Moment hierarchy for the spin-5/2 Heisenberg model on the centred pyrochlore lattice, J = (−1, 0.5)

Spins 5/2 sit on the infinite centred pyrochlore lattice (an extra site inside every tetrahedron). Its 3D cell has six sites (A1 to A4, B1, B2), and A2(0,1,0) is A2 shifted by (0,1,0) cells. Each cell's 20 bonds form two symmetry classes:
class 1, J₁ = −1: A1–A2, A1–A2(0,1,0), A1–A3, A1–A3(1,0,0), A1–A4, A1–A4(0,0,−1), A2–A3, A2–A3(1,−1,0), A2–A4, A2–A4(0,−1,−1), A3–A4, A3–A4(−1,0,−1) (making a connected net)
class 2, J₂ = 0.5: A1–B1, A1–B2, A2–B1(0,−1,0), A2–B2, A3–B1(−1,0,0), A3–B2, A4–B1(0,0,1), A4–B2 (spokes, making a connected net)
H = Σ J Sᵢ·Sⱼ counts each bond once, with ħ = 1. Bound the ground-state energy per site, e.

Bounds and proved ranges are rounded outwards (lower ends down, upper ends up). Gaps and percentages come from the printed numbers.

Let c₁, c₂ be the means of ⟨S·S⟩ over each class. Then e = −2c₁ + (2/3)c₂. Squares give a first bound. Their four-spin terms cancel by S×S = iS, and an unbonded pair is given its extreme S·S.
Let S be B1's spin, and L₂ the sum over A1, A2(0,1,0), A3(1,0,0), A4(0,0,−1). For U = −11S − 2.5 L₂ + iS×L₂ and V = 27.5 + S·L₂,
  0 ≤ U†·U + V² = 1815 + 126S·L₂ + 15L₂².
On average S·L₂ = 4c₂ and L₂² = 35 + 12c₁, so 180c₁ + 504c₂ ≥ −2340.
Multiplying by 0.001323 gives e ≥ −3.09582 + R, with the remainder R = −2.23814 c₁ − 0.00013 c₂ (rounded away from zero). Since c₁ ≤ 25/4 and c₂ ≤ 25/4, R ≥ −13.98919. So e ≥ −17.0851.

Any state bounds e from above. These repeat a unit along the given cell vectors, perhaps with commuting or disjoint gates on top, so that interval arithmetic can evaluate them on the infinite lattice.
optimized unit | repeated by | e ≤
six unentangled spins | (1,0,0) (0,1,0) (0,0,1) | −16.6666
six spins with 20 commuting gates exp(−iθSᶻSᶻ), one a bond, in local axes | (1,0,0) (0,1,0) (0,0,1) | −16.8087
one 6-site cluster | (1,0,0) (0,1,0) (0,0,1) | −16.7525
two 6-site clusters joined by four 2-site gates | (1,0,0) (0,1,2) (0,1,0) | −16.7560

The matrix ⟨P†Q⟩ over any list of operators is positive semidefinite in every state. A ground state averaged over symmetries keeps its energy, so entries can be equated under translations and 48 point operations, and many vanish or coincide by spin symmetries and time reversal. Optimizing over the remaining entries, or moments, is a semidefinite program, whose dual certificate is verified in interval arithmetic. Lists are centred on A1 and B1, with 1 included, and reach is the sum of an operator's sites' distances from the centre, in bonds. For example, with A1, A2, B1 as sites 0 to 2, the matrix's real part, summed over components, includes
P \ Q | S₀ | S₁ | S₂ | iS₀×S₁ | iS₀×S₂
S₀ | 35/4 | c₁ | c₂ | −c₁ | −c₂
S₁ | c₁ | 35/4 | ⟨S₁·S₂⟩ | c₁ | 0
S₂ | c₂ | ⟨S₁·S₂⟩ | 35/4 | 0 | c₂
iS₀×S₁ | −c₁ | c₁ | 0 | 1225/16 − c₁ − ⟨(S₀·S₁)²⟩ | (35/4)⟨S₁·S₂⟩ − Re⟨(S₀·S₁)(S₀·S₂)⟩
iS₀×S₂ | −c₂ | 0 | c₂ | (35/4)⟨S₁·S₂⟩ − Re⟨(S₀·S₁)(S₀·S₂)⟩ | 1225/16 − c₂ − ⟨(S₀·S₂)²⟩

rung | operators added (how many at each centre) | moments | e ≥ | relative gap to −16.8087 | uncertified c₁, c₂ | seconds
1 | Sᵢ to reach 1 (9+5) | 6 | −23.3334 | 39% | 8.75, −8.75 | <0.1
2 | Sᵢ to reach 3 (99+69) | 72 | −23.3334 | 39% | 8.75, −8.75 | 0.1
3 | Sᵢ·Sⱼ on bonds to reach 4 (80+50) | 197 | −23.3334 | 39% | 8.75, −8.75 | 0.2
4 | Sᵢ×Sⱼ on bonds to reach 3 (44+26) | 292 | −16.8745 | 0.39% | 6.22, −6.65 | 0.7
5 | rank-2 SᵢSⱼ on bonds to reach 4 (80+50) | 413 | −16.8745 | 0.39% | 6.22, −6.65 | 0.9
6 | products of spins two steps apart to reach 2 (120+48) | 911 | −16.8468 | 0.23% | 6.21, −6.63 | 2
7 | three-spin products to reach 2 (112+24) | 1329 | −16.8436 | 0.21% | 6.21, −6.62 | 4
8 | Sᵢ to reach 4 (207+153); Sᵢ·Sⱼ on bonds to reach 7 (416+302); Sᵢ×Sⱼ on bonds to reach 5 (152+98); rank-2 SᵢSⱼ on bonds to reach 7 (416+302) | 5544 | −16.8400 | 0.19% | 6.21, −6.62 | 130
Rank 2 is the symmetric traceless part of the tensor product, and pairs two steps apart get all three products. Three-spin products live on connected triples, as Sᵢ(Sⱼ·Sₖ) and Sᵢ·(Sⱼ×Sₖ). The levels of a bond require −c₁ ≥ −6.25, but rungs 1, 2 and 3 have −8.75, −8.75 and −8.75. Rung 4 has −6.22. Here and below, a list inherits the bound of any list that it contains, where that is higher than its own solve gave.

Starting from rung 7's −16.8436, each group of operators is either dropped or extended by one shell, and the extensions' gains were used to choose rung 8:
operators | e ≥ if dropped | next reach (how many) | moments | e ≥ if extended
Sᵢ | −16.8720 | 4 (207+153) | 2076 | −16.8415
Sᵢ·Sⱼ on bonds | −16.8483 | 5 (152+98) | 1613 | −16.8435
Sᵢ×Sⱼ on bonds | −16.8675 | 4 (80+50) | 1329 | −16.8432
rank-2 SᵢSⱼ on bonds | −16.8436 | 5 (152+98) | 2172 | −16.8436
products of spins two steps apart | −16.8539 | 3 (336+192) | 2498 | −16.8419
three-spin products | −16.8468 | 3 (240+104) | 2233 | −16.8425
Dropping Sᵢ costs most, 0.0284 or 81% of that rung's gap. Of the extensions that were run, that of Sᵢ gains most, 0.0021 or 6.0% of that rung's gap.

Rung 8 raises the −17.0851 worked out above to −16.8400, with a separate certificate that isn't printed. So −16.8400 ≤ e ≤ −16.8087, which is 0.1421 to 0.1734 below the unentangled state's −16.6666. Quantum Monte Carlo on 1296 sites at temperature 1/20 gives an uncertified −16.8353 ± 0.0039. Minimizing and maximizing a mean under rung 7 and e ≤ −16.8087 bounds it too.
symmetry-averaged mean | rung 8, uncertified | best trial state | proved range
c₁ | 6.213 | 6.214 | 6.167 to 6.242
c₂ | −6.620 | −6.571 | −6.712 to −6.488
S·S on A1–B1(−1,0,0) (2 steps) | −6.191 | not run | −6.310 to −6.036
S·S on A1–A2(1,0,0) (2 steps) | 6.164 | not run | 6.054 to 6.231
S·S on A1–A1(1,−1,0) (3 steps) | 6.153 | not run | 5.996 to 6.235
S·S on A1–B1(1,−1,0) (3 steps) | −6.118 | not run | −6.277 to −5.882
S·S on A1–B1(1,−1,1) (4 steps) | −6.102 | not run | not run

At other values of the spin S, rung 7 and a state with commuting gates, its repeating unit and angles chosen afresh for each row, give these bounds, beside the rung's uncertified means, all divided by S²:
S | e/S² ≥ | e/S² ≤ | relative gap | c₁ | c₂ | S·S on A1–B1(−1,0,0)
1/2 | −2.8303 | −2.7916 | 1.4% | 0.97 | −1.34 | −0.95
1 | −2.7423 | −2.7254 | 0.62% | 0.99 | −1.16 | −0.98
3/2 | −2.7154 | −2.7051 | 0.38% | 0.99 | −1.10 | −0.99
2 | −2.7025 | −2.6952 | 0.27% | 0.99 | −1.08 | −0.99
3 | −2.6901 | −2.6855 | 0.17% | 1.00 | −1.05 | −0.99